³³P in the d5/2–s1/2–d3/2 shell model with a surface delta force, spin 5/2

³³P is modelled as seven protons and ten neutrons outside an inert ¹⁶O core, in the finite basis of the orbits 0d5/2, 1s1/2 and 0d3/2 at ε = 0, 0.9 and 5.1 MeV. They interact only through the surface delta force −4πA δ(Ω₁₂), with all radial integrals set to 1 and A = 1.2 MeV for pairs of isospin 0 and 1 MeV for isospin 1. Bound E, the lowest of the 1,219 levels with spin I = 5/2.

Bounds are rounded outwards (lower ones down, upper ones up). Gaps come from the printed numbers, and each set of other percentages is rounded to sum to 100%, counting any unlisted rest.

Diagonal elements of the interaction V, in MeV:
d5/2–d5/2, J = 0…5: −3.00, −1.95, −0.69, −1.10, −0.29, −1.71
d5/2–s1/2, J = 2, 3: −0.96, −2.40 (T = 0) and −1.20, 0 (T = 1)
d5/2–d3/2, J = 1…4: −4.32, −1.71, −0.89, −1.71 (T = 0) and 0, −0.34, 0, −1.14 (T = 1)
s1/2–s1/2, J = 0, 1: −1.00, −1.20
s1/2–d3/2, J = 1, 2: −2.40, −1.44 (T = 0) and 0, −0.80 (T = 1)
d3/2–d3/2, J = 0…3: −2.00, −1.44, −0.40, −1.44
Between J = 0 pairs in d5/2, s1/2, d3/2, V ≈ [−3.00, −1.73, −2.45; −1.73, −1.00, −1.41; −2.45, −1.41, −2.00].

Average over all determinants of protons (d5/2)⁶ (s1/2)¹, neutrons (d5/2)⁶ (s1/2)² (d3/2)². Pair counts times means of the unrounded V, isospin 0 then 1, are 21·(−1.543) + 45·(−0.600) for d5/2–d5/2, 9·(−1.800) + 27·(−0.500) for d5/2–s1/2, 6·(−1.800) + 18·(−0.500) for d5/2–d3/2, 1.5·(−1.200) + 1.5·(−1.000) for s1/2–s1/2, 1·(−1.800) + 5·(−0.500) for s1/2–d3/2 and 1·(−0.667) for d3/2–d3/2. With Σε = 12.9, this centroid, taken without regard to spin, is −104.27.

H is the sum over 136 pairs of V + (ε₁ + ε₂)/16, whose lowest eigenvalues, with their (J, T), are at least −6.973 (1, 0), −5.783 (0, 1), −4.032 (3, 0) and −3.841 (2, 0). So E ≥ 136·(−6.973) ≥ −948.33. By Sasaki's bound one pair state holds at most (17 − 1)/2 = 8 pairs, so filling the multiplets gives E ≥ 24·(−6.973) + 24·(−5.783) + 56·(−4.032) + 32·(−3.841) ≥ −654.85.

Minimizing ⟨H⟩ over two-body density matrices that obey necessary conditions gives a lower bound. Coupled to good angular momentum, the matrix has 63 entries, with ⟨I²⟩ = 35/4 (which fixes the spin only on average) and ⟨T²⟩ ≥ 15/4. D, Q and G require ⟨O†O⟩ ≥ 0 for O = aa, a†a† and a†a, and T1 and T2 require ⟨O†O + OO†⟩ ≥ 0 for a†a†a† and a†a†a, in blocks labelled by the rank and isospin of O. Where a row's optimum clearly violates a block not yet imposed, one is named. The last row gives up isospin averaging, to fix exactly Z = 7 valence protons.
conditions | blocks, largest size | E ≥ | gap | violated eigenvalue | time
D | 10, 5 | −523.12 | 5816% | G(1, 0): −15 | 30 ms
DQ | 20, 5 | −158.30 | 663% | G(2, 0): −0.90 | 50 ms
DG | 22, 8 | −126.71 | 217% | Q(2, 0): −0.23 | 70 ms
DQG | 32, 8 | −122.43 | 156% | T2(3/2, 1/2): −0.14 | 90 ms
+T1 | 45, 22 | −122.43 | 156% | T2(3/2, 1/2): −0.14 | 0.2 s
+T2 | 60, 66 | −117.05 | 81% | – | 1 s
+sharp Z | 64, 130 | −114.00 | 37% | – | 16 s
From above, diagonalization (4,882 states, 1 s) gives −111.35. So −114.00 ≤ E ≤ −111.35 MeV, with the lower bound from the +sharp Z row, whose own certificate isn't printed. Gaps to that upper bound are shares of 7.08 MeV, the trial state's gain below the centroid.

In the trial state, the DQG certificate's squares make up its gap of 11.08 MeV (G 80%, Q 20%). Of its 12 G blocks, these matter most. Listed, from unrounded values, are the lowest eigenvalue at the DQ optimum, the MeV lost if the block is dropped, its squares' value in the trial state, and the main transitions in its leading square.
block | eigenvalue | loss | value | transitions
(1, 0) | −0.89 | 8.7 | 0.97 | 55% d3/2→d5/2, 17% d3/2→d3/2, 11% s1/2→s1/2
(2, 1) | −0.16 | 2.1 | 2.18 | 26% s1/2→d5/2, 23% d3/2→s1/2, 18% d5/2→d5/2
(2, 0) | −0.90 | 2.1 | 1.19 | 38% d3/2→d5/2, 16% d3/2→s1/2, 12% s1/2→d3/2
(3, 0) | −0.57 | 1.8 | 1.61 | 39% s1/2→d5/2, 30% d3/2→d5/2, 11% d5/2→s1/2
(1, 1) | −0.28 | 0.77 | 2.90 | 38% d3/2→d5/2, 23% d5/2→d5/2, 17% s1/2→s1/2

The orbits' occupations (uncertified), and the number of pairs in the fullest J = 0 isotriplet:
optimum | d5/2 | s1/2 | d3/2 | pairs
DQ | 9.24 | 2.96 | 4.80 | 7.01
DQG | 9.28 | 2.91 | 4.81 | 2.45
+T1 | 9.28 | 2.91 | 4.81 | 2.45
+T2 | 10.22 | 3.13 | 3.65 | 2.84
diagonalization | 10.52 | 3.35 | 3.13 | 2.61

The lowest level of each of these spins, with the same H, has these two lower bounds and upper bound:
I | DQG | +T2, proton number fixed exactly | E ≤
1/2 | −123.45 | −115.28 | −112.35
3/2 | −123.08 | −114.81 | −111.51
5/2 | −122.43 | −114.00 | −111.35
7/2 | −121.51 | −112.82 | −109.21
9/2 | −120.31 | −111.25 | −107.96
11/2 | −118.72 | −109.22 | −105.82
13/2 | −116.49 | −106.71 | −103.74
These figures can't order I = 3/2, 5/2 or 7/2 against I = 1/2. Above the I = 1/2 level, I = 9/2 lies at 1.10 to 7.32, I = 11/2 lies at 3.13 to 9.46 and I = 13/2 lies at 5.64 to 11.54 MeV.